Width of the second band of the optical superlattice 3 cos 2x − 3 cos 4x + 4 cos 6x + 6 cos 8x

An atom on the infinite line has H = −d²/dx² + V with V = 3 cos 2x − 3 cos 4x + 4 cos 6x + 6 cos 8x, of period π, in recoil units. Bound the width of band 2, counting the lowest as 1.

Bounds are rounded outwards (lower ones down, upper ones up). Percentages, and bounds on the width for this V, come from the printed numbers.

V is even, so by Floquet theory gap n lies between the levels aₙ and bₙ that grow out of cos nx and sin nx. Band 2 runs from max(a₁, b₁) to min(a₂, b₂), and bounding all four as below shows that these are a₁ and a₂. Subdividing the period proves V ≥ v = −7.14, against −16 from the amplitudes alone.

a₁ is the lowest level among cos x, cos 3x, cos 5x, …, where
V cos x = 1.5 cos x + 0.5 cos 5x + 5 cos 7x + 3 cos 9x
V cos 3x = 2 cos 3x + 4.5 cos 5x − 1.5 cos 7x + 2 cos 9x + 3 cos 11x
V cos 5x = 0.5 cos x + 4.5 cos 3x + 1.5 cos 7x − 1.5 cos 9x + 2 cos 11x + 3 cos 13x
V cos 7x = 5 cos x − 1.5 cos 3x + 1.5 cos 5x + 1.5 cos 9x − 1.5 cos 11x + 2 cos 13x + 3 cos 15x
V cos 9x = 3 cos x + 2 cos 3x − 1.5 cos 5x + 1.5 cos 7x + 1.5 cos 11x − 1.5 cos 13x + 2 cos 15x + 3 cos 17x
Twice the mean of f(H − E)g, for f and g up to cos 9x, is the matrix

  [2.5 − E, 0, 0.5, 5, 3]
  [0, 11 − E, 4.5, −1.5, 2]
  [0.5, 4.5, 25 − E, 1.5, −1.5]
  [5, −1.5, 1.5, 49 − E, 1.5]
  [3, 2, −1.5, 1.5, 81 − E]

At E = 1.861 its pivots in Gaussian elimination (exact in sign) are 0.639, 9.14, 20.5, 7.63 and −0.161. As one is negative, min–max gives a₁ < 1.861. On the omitted waves H − E ≥ q² + v − E, where q ≥ 11 is the wave number. So the Schur complement is at least the matrix minus Σ uuᵀ/(q² + v − E), with u each wave's column of couplings. For the lower bound take E = 1.859:

omitted | u | denominator
cos 11x | (0, 3, 2, −1.5, 1.5) | 121 − 7.14 − 1.859 = 112.001
cos 13x | (0, 0, 3, 2, −1.5) | 169 − 7.14 − 1.859 = 160.001
cos 15x | (0, 0, 0, 3, 2) | 225 − 7.14 − 1.859 = 216.001
cos 17x | (0, 0, 0, 0, 3) | 289 − 7.14 − 1.859 = 280.001

The entries that change are
(2, 2): 9.141 − 9/112.001 ≈ 9.0606
(2, 3): 4.5 − 6/112.001 ≈ 4.4464
(2, 4): −1.5 + 4.5/112.001 ≈ −1.4598
(2, 5): 2 − 4.5/112.001 ≈ 1.9598
(3, 3): 23.141 − 4/112.001 − 9/160.001 ≈ 23.0490
(3, 4): 1.5 + 3/112.001 − 6/160.001 ≈ 1.4893
(3, 5): −1.5 − 3/112.001 + 4.5/160.001 ≈ −1.4987
(4, 4): 47.141 − 2.25/112.001 − 4/160.001 − 9/216.001 ≈ 47.0542
(4, 5): 1.5 + 2.25/112.001 + 3/160.001 − 6/216.001 ≈ 1.5111
(5, 5): 79.141 − 2.25/112.001 − 2.25/160.001 − 4/216.001 − 9/280.001 ≈ 79.0562

The pivots become 0.641, 9.06, 20.5, 7.68 and 0.587. As none is negative, a₁ ≥ 1.859.

a₂ is the second level among 1, cos 2x, cos 4x, …, where
V × 1 = 3 cos 2x − 3 cos 4x + 4 cos 6x + 6 cos 8x
V cos 2x = 1.5 − 1.5 cos 2x + 3.5 cos 4x + 1.5 cos 6x + 2 cos 8x + 3 cos 10x
V cos 4x = −1.5 + 3.5 cos 2x + 3 cos 4x + 1.5 cos 6x − 1.5 cos 8x + 2 cos 10x + 3 cos 12x
V cos 6x = 2 + 1.5 cos 2x + 1.5 cos 4x + 1.5 cos 8x − 1.5 cos 10x + 2 cos 12x + 3 cos 14x
V cos 8x = 3 + 2 cos 2x − 1.5 cos 4x + 1.5 cos 6x + 1.5 cos 10x − 1.5 cos 12x + 2 cos 14x + 3 cos 16x
Up to cos 8x the matrix is

  [−2E, 3, −3, 4, 6]
  [3, 2.5 − E, 3.5, 1.5, 2]
  [−3, 3.5, 19 − E, 1.5, −1.5]
  [4, 1.5, 1.5, 36 − E, 1.5]
  [6, 2, −1.5, 1.5, 64 − E]

At E = 3.026 its pivots are −6.05, 0.961, 13.2, 18.4 and −0.188. As two are negative, a₂ < 3.026. For the lower bound take E = 2.963:

omitted | u | denominator
cos 10x | (0, 3, 2, −1.5, 1.5) | 100 − 7.14 − 2.963 = 89.897
cos 12x | (0, 0, 3, 2, −1.5) | 144 − 7.14 − 2.963 = 133.897
cos 14x | (0, 0, 0, 3, 2) | 196 − 7.14 − 2.963 = 185.897
cos 16x | (0, 0, 0, 0, 3) | 256 − 7.14 − 2.963 = 245.897

The entries that change are
(2, 2): −0.463 − 9/89.897 ≈ −0.5631146
(2, 3): 3.5 − 6/89.897 ≈ 3.4332569
(2, 4): 1.5 + 4.5/89.897 ≈ 1.5500573
(2, 5): 2 − 4.5/89.897 ≈ 1.9499427
(3, 3): 16.037 − 4/89.897 − 9/133.897 ≈ 15.9252888
(3, 4): 1.5 + 3/89.897 − 6/133.897 ≈ 1.4885610
(3, 5): −1.5 − 3/89.897 + 4.5/133.897 ≈ −1.4997636
(4, 4): 33.037 − 2.25/89.897 − 4/133.897 − 9/185.897 ≈ 32.9336837
(4, 5): 1.5 + 2.25/89.897 + 3/133.897 − 6/185.897 ≈ 1.5151580
(5, 5): 61.037 − 2.25/89.897 − 2.25/133.897 − 4/185.897 − 9/245.897 ≈ 60.9370494

The pivots become −5.93, 0.956, 13.6, 17.9 and 0.0988. As only one is negative, a₂ ≥ 2.963.

So 1.102 ≤ a₂ − a₁ ≤ 1.167. With other numbers of waves in each sector:

waves | a₁ | a₂ | uncertainty/width | time
2 | [1.73, 2.51] | [2.5, 3.8] | 188% | 3 ms
3 | [1.74, 2.49] | [2.86, 3.50] | 125% | 2 ms
4 | [1.84, 1.97] | [2.92, 3.29] | 45% | 2 ms
5 | [1.8597, 1.8608] | [2.963, 3.026] | 5.8% | 3 ms
6 | [1.85977, 1.86076] | [2.9676, 2.9698] | 0.29% | 3 ms
7 | [1.85978, 1.86051] | [2.96770, 2.96850] | 0.14% | 3 ms
8 | [1.859810, 1.859853] | [2.96772, 2.96798] | 0.027% | 3 ms
9 | [1.85981112, 1.85981130] | [2.967731, 2.967747] | 0.0015% | 2 ms
10 | [1.85981112, 1.85981130] | [2.96773198, 2.96773242] | 5.6×10⁻⁵% | 2 ms

The width therefore lies in [1.10792068, 1.10792130], about 37% of the free value 4 − 1.

A band's Wannier function is centred on x = 0 if its two edges have the same parity, and on π/2 otherwise (Kohn, Zak). Certified with up to 24 waves, and rounded outwards:

band | bottom | top | centre
1 | a₀ ≥ −2.03 | b₁ ≤ −1.91 | π/2
2 | a₁ ≥ 1.85 | a₂ ≤ 2.97 | 0
3 | b₂ ≥ 4.68 | b₃ ≤ 7.46 | 0
4 | a₃ ≥ 9.46 | b₄ ≤ 12.75 | π/2

Changing one amplitude:

amplitude of cos 8x | width of band 2
−6 | [0.832, 0.833]
0 | [0.992, 0.993]
3 | [1.05, 1.06]
6 | [1.10, 1.11]
12 | [1.15, 1.16]
18 | [1.14, 1.15]